29 particles with the logarithmic repulsion −ln r in a periodic 2D cell

29 identical classical particles lie in a periodic cell of area 29, which is a 1 : 2 rectangle. They and their images interact by v(r) = −ln r, in a uniform neutralizing background. Enclose e₀, the least value of the energy per particle e.

Bounds, including those on the frustration, are rounded outwards (lower ones down, upper ones up). Gaps come from the printed bounds.

The edges are 3.808, 7.616, and the wave exp(2πik·x) with indices (n₁ n₂) has k² = q/58, where q = 4n₁² + n₂². Take Ewald's split v = s + w with s = ½E₁(πr²), and let a hat denote the Fourier transform. Then e = b + ½ Σ s(r) + ½ Σ m ŵ(k). The first sum is over a particle's partners and images, averaged over particles, and the second over k ≠ 0, with m = |Σ exp(2πik·x)|²/841. The constant is b = [−ŝ(0) − w(0)]/2 = −0.680486. Both sums are nonnegative, so e₀ ≥ −0.6805.

A Bravais lattice fits if its reciprocal basis has integer indices with determinant ±29. The best found are:
basis | q | first three r (partners) | ½ Σ s | ½ Σ m ŵ | e, at most
(3 −5) (1 8) | 61, 68 | 1.026 (2), 1.083 (2), 1.122 (2) | 0.00923 | 0.01140 | −0.65985
(1 7) (4 −1) | 53, 65 | 0.956 (2), 1.059 (2), 1.313 (2) | 0.01148 | 0.01452 | −0.65448
(3 4) (2 −7) | 52, 65 | 0.947 (2), 1.059 (2), 1.371 (2) | 0.011923 | 0.015134 | −0.65342
(2 −5) (3 7) | 41, 85 | 0.841 (2), 1.211 (2), 1.339 (2) | 0.01930 | 0.02587 | −0.6353
None of 304 numerical descents beats the first.

Following Delsarte and Yudin, move a function g(x) = Σ g_k cos(2πk·x)/29 from the first sum to the second. Both stay nonnegative if g lies below s summed over images and g_k ≥ −ŵ(k), and the bound rises by [g₀ − g(0)]/2. Linear programs find g, and Taylor bounds on boxes prove the inequality. Gaps are relative to the 0.0206 between b and the upper bound. Unused waves have g_k = 0, so their ½ Σ m ŵ is dropped, which is listed for the best trial on the same scale. The relaxed (dual) optimum can give an unused wave an impossible m ≤ −0.002, and the first with k² < 5.5 is named.
q up to | waves | lower bound | gap | dropped | violated | seconds
17 | 28 | −0.6791 | 93% | 55% | m(1 4) = −0.36 | 0.2
37 | 58 | −0.6735 | 66% | 55% | m(1 6) = −0.21 | 0.3
64 | 96 | −0.6718 | 58% | 28% | m(0 9) = −0.071 | 0.3
128 | 204 | −0.66064 | 3.8% | under 0.1% | m(3 10) = −0.0056 | 0.5
193 | 298 | −0.66041 | 2.7% | under 0.1% | m(7 1) = −0.014 | 1.2
292 | 462 | −0.66041 | 2.7% | under 0.1% | m(1 17) = −0.022 | 1.8
So −0.66041 ≤ e₀ ≤ −0.65985.

Some waves of the best certificate, with m averaged over those related by symmetry (uncertified; 0 means zero within the solvers' tolerance):
indices | number | q | k | ŵ | ŵ + g_k | m, relaxed | m, trial
(0 1) | 2 | 1 | 0.131 | 8.74 | 8.74 | 0 | 0
(0 2) | 2 | 4 | 0.263 | 1.86 | 1.85 | 0 | 0
(1 0) | 2 | 4 | 0.263 | 1.86 | 1.85 | 0 | 0
(3 3) | 4 | 45 | 0.881 | 0.0179 | 0.00623 | 0 | 0
(0 7) | 2 | 49 | 0.919 | 0.0133 | 0.00341 | 0 | 0
(2 6) | 4 | 52 | 0.947 | 0.0106 | 0.00228 | 0 | 0
(3 4) | 4 | 52 | 0.947 | 0.0106 | 0.0017 | 0 | 0
(1 7) | 4 | 53 | 0.956 | 0.00987 | 0.0017 | 0 | 0
(3 5) | 4 | 61 | 1.026 | 0.00556 | 0 | 0.060 | 0.50
(0 8) | 2 | 64 | 1.050 | 0.00450 | 0 | 0.043 | 0
(4 0) | 2 | 64 | 1.050 | 0.00450 | 0 | 0.30 | 0
(2 7) | 4 | 65 | 1.059 | 0.00420 | 0 | 0.39 | 0
(4 1) | 4 | 65 | 1.059 | 0.00420 | 0 | 0.016 | 0
(1 8) | 4 | 68 | 1.083 | 0.00341 | 0 | 0.28 | 0.50
(4 2) | 4 | 68 | 1.083 | 0.00341 | 0 | 0.32 | 0
(3 6) | 4 | 72 | 1.114 | 0.00260 | 0 | 0.26 | 0
(4 3) | 4 | 73 | 1.122 | 0.00242 | 0 | 0.010 | 0.50
(2 8) | 4 | 80 | 1.174 | 0.00151 | 0.00012 | 0 | 0
(4 4) | 4 | 80 | 1.174 | 0.00151 | 0.00041 | 0 | 0
(0 9) | 2 | 81 | 1.182 | 0.00142 | 0.00075 | 0 | 0
Over all waves, and from unrounded values, the trial's ½ Σ (ŵ + g_k) m is 2% of the gap, and its pairs' s − g is the rest.

The infinite triangular crystal has e = −0.660559. This cell provably frustrates it, by between 0.00014 and 0.00071 per particle.